A relativistic kinetic energy with a linear-plus-quadratic potential in two dimensions

(a) A particle in two dimensions has H = √(p² + M²) + V with M = 1/2 and V = 4r² − 2r (ħ = c = 1). Enclose its lowest energy E₀.
(b) Enclose its lowest energy E₀ with angular momentum ℓ = 1. The rest is as in (a).
(c) Enclose its lowest energy E₀ with angular momentum ℓ = 2. The rest is as in (a).

Bounds are rounded outwards (lower ones down, upper ones up). Gaps and percentages come from the rounded numbers as printed.

(a) As e^(−t|p|) preserves positivity, Barta's |p| ≥ (|p|φ)/φ holds for φ > 0. On the Poisson kernel b(b² + r²)^(−3/2), and on its integral over b, |p| acts as −∂/∂b. By Cauchy–Schwarz, √(p² + M²) ≥ k|p| + M√(1 − k²) for 0 ≤ k ≤ 1.

φ = (1/4 + r²)^(−1/2) gives |p| ≥ (1/2)/(1/4 + r²). With k = 12/13 and U = V + (12/13)((1/2)/(1/4 + r²)),
  (4r² + 1)(U − 7/8) = 16r⁴ − 8r³ + r²/2 − 2r + 101/104 = 16(r² − r/4 − 1/8)² + (7/2)(r − 3/7)² + 57/728 ≥ 0
so E₀ ≥ 7/8 + 5/26 = 111/104 > 1.06.

φ = (1 + r²)^(−3/2) gives |p| ≥ (2 − r²)/(1 + r²). With k = 12/13 and U = V + (12/13)((2 − r²)/(1 + r²)),
  (r² + 1)(U − 5/4) = 4r⁴ − 2r³ + 95r²/52 − 2r + 31/52 = (r − 1/2)²(4r² + 2r + 332/143) + (289/572)(r − 3/17)² ≥ 0
so E₀ ≥ 5/4 + 5/26 = 75/52 > 1.44.

Upper bound. The state ψ = e^(−a²r²/2) has ⟨H⟩ ≤ √(a² + 1/4) + 4/a² − √π/a, by concavity of the root. That is least near a = 1.73, and a = 5/3 gives E₀ ≤ √109/6 + 36/25 − 3√π/5 < 2.12.

So 1.44 ≤ E₀ ≤ 2.12, a gap of 40% of the height above M + min V (1.69). Numerically (uncertified) E₀ ≈ 1.943. On the same scale the lower bounds 1.06 and 1.44 miss it by 52% and 30%, and the upper by 10%.

(b) Writing ψ = re^(iθ)f(r) makes f a radial function in 4 dimensions, on which |p| acts as it does there. On the Poisson kernel b(b² + r²)^(−5/2), and on its integral over b, |p| acts as −∂/∂b.

φ = (4/9 + r²)^(−3/2) gives |p| ≥ 2/(4/9 + r²). With k = 24/25 and U = V + (24/25)(2/(4/9 + r²)),
  (9r² + 4)(U − 13/5) = 36r⁴ − 18r³ − 37r²/5 − 8r + 172/25 = (r − 2/3)²(36r² + 30r + 121/10) + (9/2)(r − 26/45)² ≥ 0
so E₀ ≥ 13/5 + 7/50 = 137/50 = 2.74.

φ = (1 + r²)^(−5/2) gives |p| ≥ (4 − r²)/(1 + r²). With k = 24/25 and U = V + (24/25)((4 − r²)/(1 + r²)),
  (r² + 1)(U − 14/5) = 4r⁴ − 2r³ + 6r²/25 − 2r + 26/25 = (r − 5/8)²(4r² + 3r + 571/400) + (r − 111/160)² + 7/6400 ≥ 0
so E₀ ≥ 14/5 + 7/50 = 147/50 = 2.94.

Upper bound. The state f = e^(−a²r²/2) has ⟨H⟩ ≤ √(2a² + 1/4) + 8/a² − 3√π/(2a), by concavity of the root. That is least near a = 1.98, and a = 2 gives E₀ ≤ √33/2 + 2 − 3√π/4 < 3.55.

So 2.94 ≤ E₀ ≤ 3.55, a gap of 19% of the height above M + min V (3.13). Numerically (uncertified) E₀ ≈ 3.380. On the same scale the lower bounds 2.74 and 2.94 miss it by 20% and 14%, and the upper by 5.4%.

(c) Writing ψ = r²e^(2iθ)f(r) makes f a radial function in 6 dimensions, on which |p| acts as it does there. On the Poisson kernel b(b² + r²)^(−7/2), and on its integral over b, |p| acts as −∂/∂b.

φ = (4/9 + r²)^(−5/2) gives |p| ≥ (10/3)/(4/9 + r²). With k = 24/25 and U = V + (24/25)((10/3)/(4/9 + r²)),
  (9r² + 4)(U − 39/10) = 36r⁴ − 18r³ − 191r²/10 − 8r + 66/5 = 36(r² − r/4 − 5/12)² + (173/20)(r − 155/173)² + 11/1730 ≥ 0
so E₀ ≥ 39/10 + 7/50 = 101/25 = 4.04.

φ = (1 + r²)^(−7/2) gives |p| ≥ (6 − r²)/(1 + r²). With k = 24/25 and U = V + (24/25)((6 − r²)/(1 + r²)),
  (r² + 1)(U − 102/25) = 4r⁴ − 2r³ − 26r²/25 − 2r + 42/25 = 4(r² − r/4 − 2/5)² + (49/26)(r − 26/35)² + 33r²/1300 ≥ 0
so E₀ ≥ 102/25 + 7/50 = 211/50 = 4.22.

Upper bound. The state f = e^(−a²r²/2) has ⟨H⟩ ≤ √(3a² + 1/4) + 12/a² − 15√π/(8a), by concavity of the root. That is least near a = 2.14, and a = 2 gives E₀ ≤ 7/2 + 3 − 15√π/16 = 13/2 − 15√π/16 < 4.84.

So 4.22 ≤ E₀ ≤ 4.84, a gap of 14% of the height above M + min V (4.41). Numerically (uncertified) E₀ ≈ 4.657. On the same scale the lower bounds 4.04 and 4.22 miss it by 14% and 9.9%, and the upper by 4.1%.